Is there a gap in a qutrit chain with the moves 02 ↔ 10, 11 ↔ 21 and 12 ↔ 22?

Each site of an infinite chain has the states |0⟩, |1⟩, |2⟩, and H = Σhᵢ, where hᵢ acts on 2 consecutive sites as P₁ + 3P₂ + 2P₃ + P₄, with orthogonal projectors on
P₁: |02⟩ − 2|10⟩
P₂: 3|11⟩ − 2|21⟩
P₃: 2|12⟩ + |22⟩
P₄: the span of |01⟩, |20⟩
Bound Δ, the infimum of the positive spectrum over all finite defects and domain walls between zero-energy states.

All bounds are rounded outwards (lower ones down, upper ones up). The percentage width comes from the printed bounds, as does the percentage after “at least”, which is rounded down.

The moves conserve the count N(1) + N(2). Up to period 3, the repeating pattern on which no term acts is 0.

Upper bounds. H maps a finite defect in such patterns only to other shapes and positions of it, and any positive level among these is at least Δ. A search of hundreds of defects for low levels gave these examples:
- …000 201 000…, …000 1001 000…, …000 2002 000… and …000 10002 000… form a closed class, which stays in place. On it 5H = [[15,−2,−2,0], [−2,18,0,−2], [−2,0,12,−2], [0,−2,−2,15]]. Here the lowest level is 2.
- …000 1 000… and …000 2 000… form a closed class, which stays in place. On it 5H = [[9,−2], [−2,6]]. Here the lowest level is 1.

On 3 sites, h₁+h₂ splits the strings on which it acts into connected classes:
001 (and 1 more with this spectrum): 1
002 010: [[1,−2], [−2,9]]/5, characteristic polynomial 5x² − 10x + 1, eigenvalues (5 − 2√5)/5, (5 + 2√5)/5
011 021 101: [[200,−90,0], [−90,73,−26], [0,−26,117]]/65, characteristic polynomial 65x³ − 390x² + 581x − 148, eigenvalues 0.320, 1.87, 3.81
012 022 102 110 202 210: [[169,52,0,0,0,0], [52,39,−26,0,0,0], [0,−26,65,−26,0,0], [0,0,−26,187,0,−90], [0,0,0,0,78,−26], [0,0,0,−90,−26,112]]/65, eigenvalues 0.130, 0.573, 1.12, 1.43, …
020 100: [[6,−2], [−2,4]]/5, characteristic polynomial 5x² − 10x + 4, eigenvalues (5 − √5)/5, (5 + √5)/5
111 121 211 221: [[270,−90,−90,0], [−90,164,0,52], [−90,0,195,−90], [0,52,−90,86]]/65, eigenvalues 0.304, 1.36, 3.76, 5.57
112 122 212 222: [[239,52,−90,0], [52,130,0,52], [−90,0,164,52], [0,52,52,52]]/65, characteristic polynomial 1625x⁴ − 14625x³ + 39650x² − 33800x + 4704, eigenvalues 0.172, 1.27, 2.78, 4.78
120 220: [[13,4], [4,7]]/5, eigenvalues 1, 3
201: 2

A short certificate, checked exactly, is M = 0.7{h₁,h₂} + 0.3{h₂,h₃} + {h₁,h₃} + ΣᵢΣ_P aᵢ(P) g(P) Pᵢ ≥ 0, where h = Σg(P) P:
projector | g | a₁, a₂, a₃ | g − Σa
P₁ | 1 | 0.22, 0.2, 0.23 | 0.35
P₂ | 3 | 0.2, 1.95, 0.5 | 0.35
P₃ | 2 | −0.15, 0.7, 1.1 | 0.35
P₄ | 1 | 0.15, 0.48, 0.02 | 0.35
The anticommutators have total weight 1 at each distance up to 2, as in H², and farther terms commute and have products ≥ 0. So the translates of M add up to at most H² − 0.35H, and Δ ≥ 0.35.

Lower bounds. Let εₘ be the least nonzero level of m consecutive terms with open ends. Terms more than 1 apart commute, so their products are ≥ 0, and ‖h‖ ≤ 3. Squaring the block and adding its translates, as Knabe did, then gives Δ ≥ (mεₘ − 3)/(m − 1), which no length below makes positive. More flexibly, a semidefinite program makes Σᵢⱼhᵢhⱼ/(m − |i − j|) − γΣhᵢ/m + Y⊗1 − 1⊗Y ≥ 0 on the block, where Y acts on the excited states of m − 1 terms, within each class of strings that they connect. Over all translates Y cancels and only distant products are missing, so H² ≥ γH and Δ ≥ γ.
m | largest matrix | εₘ ≥ | in the class of | unknowns in Y | γ | seconds
2 | 6 | 0.1055 | 002 | 5 | fails (≈ −2.3) | 0.03
3 | 16 | 0.1055 | 0002 | 59 | 0.627 | 0.1
4 | 40 | 0.1055 | 00002 | 360 | 0.863 | 0.4
5 | 104 | 0.1055 | 000002 | 2488 | 0.999999 | 3
6 | 304 | 0.1055 | 0000002 | – | not run | 0.3

What mattered at m = 4. Each version of that inequality is limited by a worst block state (uncertified), whose products at distance 0, 1, … add up to about the best γ, in units of its energy. With Y = 0 it has ≈0, ≈0, 50, 50% of its energy on successive terms, whereas Y forces equal shares.
version | % of its energy in the leading parts of h | products by distance | γ
Y = 0 | P₁: 50, P₄: 50 | 1.000, −1.193, ≈0, ≈0 | none
no products beyond distance 1 | P₃: 53, P₂: 47 | 2.474, −2.782 | none
full | P₃: 58, P₂: 42 | 2.416, −2.556, 0.897, 0.106 | 0.863

So 0.999999 ≤ Δ ≤ 1, a width of under 0.001% of the upper bound. The level ε₆ ≤ 0.1056, with ≈0, ≈0, ≈0, ≈0, 50, 50% of its energy on successive terms, lies at least 89% below Δ: the ends put it inside the bulk gap.